Local energies of the spin-½ XY bond-alternating chain with a field along z

Each cell n ∈ ℤ has spins aₙ and bₙ of length ½ (ħ = 1), and

H = Σₙ [−aˣₙbˣₙ − 0.5 aʸₙbʸₙ − 0.75 bˣₙaˣₙ₊₁ − 0.375 bʸₙaʸₙ₊₁ − 0.25 (aᶻₙ + bᶻₙ)].

Bound the ground-state energy per cell, e, by Barta's inequality with Jastrow functions.

Bounds are rounded outwards (lower ones down, upper ones and ⟨H⟩ up). Gaps come from the printed bounds.

No off-diagonal element in the z basis is positive. The ground state is then nonnegative, so for any ψ > 0, e is an average of the local energy Hψ/ψ per cell over configurations, and at least its minimum. A pattern lists the sites in the order a₁, b₁, a₂, … and repeats.

For ψ = 1 the local energy is −0.46875 on ↑↑, −0.65625 on ↑↓, 0.03125 on ↓↓, −0.5625 on ↑↑↑↓ and −0.59375 on ↑↑↑↓↑↓, and a search of all patterns finds nothing lower than −0.65625.

For ψ = Πₙ u^(aᶻₙ + bᶻₙ) v^(2 aᶻₙbᶻₙ) w^(2 bᶻₙaᶻₙ₊₁), lowering aᶻₙ and lowering bᶻₙ multiplies ψ by u⁻² w^(−2bᶻₙ₋₁ − 2aᶻₙ₊₁); lowering aᶻₙ and raising bᶻₙ, by w^(−2bᶻₙ₋₁ + 2aᶻₙ₊₁); lowering bᶻₙ and lowering aᶻₙ₊₁, by u⁻² v^(−2aᶻₙ − 2bᶻₙ₊₁); lowering bᶻₙ and raising aᶻₙ₊₁, by v^(−2aᶻₙ + 2bᶻₙ₊₁) (with the values before the move).

pattern | local energy | at u = 5/3, v = 7/8, w = 14/15
↑↑ | −0.25 − 0.09375u⁻²v⁻² − 0.125u⁻²w⁻² | −0.3457
↑↓ | −0.375w² − 0.28125v² | −0.5420
↓↓ | 0.25 − 0.09375u²v⁻² − 0.125u²w⁻² | −0.4887
↑↑↑↓ | −29/64 − (7/64)u⁻² | −0.4925
↑↑↓↓ | −0.0625(u⁻²w² + u²w²) − 0.28125v⁻² | −0.5382
↑↓↓↑ | −(3/64)(u⁻²v² + u²v²) − 0.375w⁻² | −0.5431
↑↑↓↑↑↓ | −25/48 − (1/24)u⁻²w² − 0.03125u⁻²v² | −0.5425

Each piece of the local energy depends on at most four consecutive spins, so a configuration is a path through overlapping words, and the lowest is a cycle. The table shows a few, including the lowest from a search of them all, the pattern ↑↓↓↑, so e ≥ −0.5431.

For ψ = Πₙ u^(aᶻₙ + bᶻₙ) v^(2 aᶻₙbᶻₙ) w^(2 (aᶻₙaᶻₙ₊₁ + bᶻₙbᶻₙ₊₁)) t^(2 bᶻₙaᶻₙ₊₁), lowering aᶻₙ and lowering bᶻₙ multiplies ψ by u⁻² w^(−2aᶻₙ₋₁ − 2bᶻₙ₋₁ − 2aᶻₙ₊₁ − 2bᶻₙ₊₁) t^(−2bᶻₙ₋₁ − 2aᶻₙ₊₁); lowering aᶻₙ and raising bᶻₙ, by w^(−2aᶻₙ₋₁ + 2bᶻₙ₋₁ − 2aᶻₙ₊₁ + 2bᶻₙ₊₁) t^(−2bᶻₙ₋₁ + 2aᶻₙ₊₁); lowering bᶻₙ and lowering aᶻₙ₊₁, by u⁻² v^(−2aᶻₙ − 2bᶻₙ₊₁) w^(−2bᶻₙ₋₁ − 2aᶻₙ − 2bᶻₙ₊₁ − 2aᶻₙ₊₂); lowering bᶻₙ and raising aᶻₙ₊₁, by v^(−2aᶻₙ + 2bᶻₙ₊₁) w^(−2bᶻₙ₋₁ + 2aᶻₙ − 2bᶻₙ₊₁ + 2aᶻₙ₊₂).

pattern | local energy | at u = 18/13, v = 13/17, w = 24/25, t = 21/25
↑↑ | −0.25 − 0.09375u⁻²v⁻²w⁻⁴ − 0.125u⁻²w⁻⁴t⁻² | −0.4573
↑↓ | −0.375w⁻⁴t² − 0.28125v²w⁻⁴ | −0.5052
↓↓ | 0.25 − 0.09375u²v⁻²w⁻⁴ − 0.125u²w⁻⁴t⁻² | −0.5117
↑↑↑↓ | −29/64 − (7/64)u⁻² | −0.5102
↑↑↑↓↑↓ | −1/12 − (7/96)u⁻² − 0.21875w⁻² − 0.125w⁻²t² − 0.09375v²w⁻² | −0.51392
↑↑↓↑↑↓ | −1/12 − (1/24)u⁻²t² − 0.03125u⁻²v² − 0.4375w² | −0.5114

With words of six spins, the search finds no cycle below the pattern ↑↑↑↓↑↓, so e ≥ −0.5140.

A matrix-product state of bond dimension 16 gives e ≤ −0.4954. Each row below optimizes one factor for every product of z components of its type. Distances count places in the order above. The factors printed above were simplified, so a row of the same type can do better. A gap is the distance to −0.4954 as a fraction of |e| ≈ 0.4954.

products | factors | e ≥ | gap | some lowest patterns | ⟨H⟩ in ψ | time
one site | 2 | −0.65625 | 32% | ↑↓, ↓↑ | −0.437 | 0.01 s
pairs, distance ≤ 1 | 4 | −0.543 | 9.6% | ↑↓, ↓↑, ↑↑↓↓ | −0.476 | 0.01 s
pairs, distance ≤ 2 | 6 | −0.514 | 3.8% | ↓↓, ↑↑↑↓↑↓, ↑↑↓↑↓↑ | −0.4935 | 0.02 s
pairs, distance ≤ 3 | 8 | −0.513 | 3.6% | ↓↓, ↑↑↑↓↑↓, ↑↑↑↓↓↑ | −0.4931 | 0.02 s
pairs, distance ≤ 4 | 10 | −0.513 | 3.6% | ↓↓, ↑↑↓↓, ↑↑↑↓↑↓ | −0.4932 | 0.05 s
pairs, distance ≤ 5 | 12 | −0.513 | 3.6% | ↓↓, ↑↑↑↓↑↓, ↑↑↓↑↑↓ | −0.4933 | 0.1 s
pairs, distance ≤ 6 | 14 | −0.512 | 3.4% | ↑↑↑↓↑↓, ↑↑↓↑↑↓, ↑↑↓↑↓↑ | not computed | 0.5 s
degree ≤ 4, distance ≤ 2 | 8 | −0.514 | 3.8% | ↓↓, ↑↑↑↓↑↓, ↑↑↓↑↓↑ | −0.4934 | 0.02 s
degree ≤ 4, distance ≤ 3 | 16 | −0.506 | 2.1% | ↑↑, ↑↑↑↑↓↓, ↑↑↑↓↓↑ | −0.49510 | 0.1 s

So local energies and that state give −0.506 ≤ e ≤ −0.4954. The lower bound comes from the optimized factors of the row “degree ≤ 4, distance ≤ 3”, by a separate certificate that is not printed. For comparison, locally translation-invariant density matrices on eight spins give e ≥ −0.4972 (0.8 s), a gap of 0.0018, which is 5.9 times narrower than the 0.0106 of local energies. Altogether, with those density matrices, −0.4972 ≤ e ≤ −0.4954.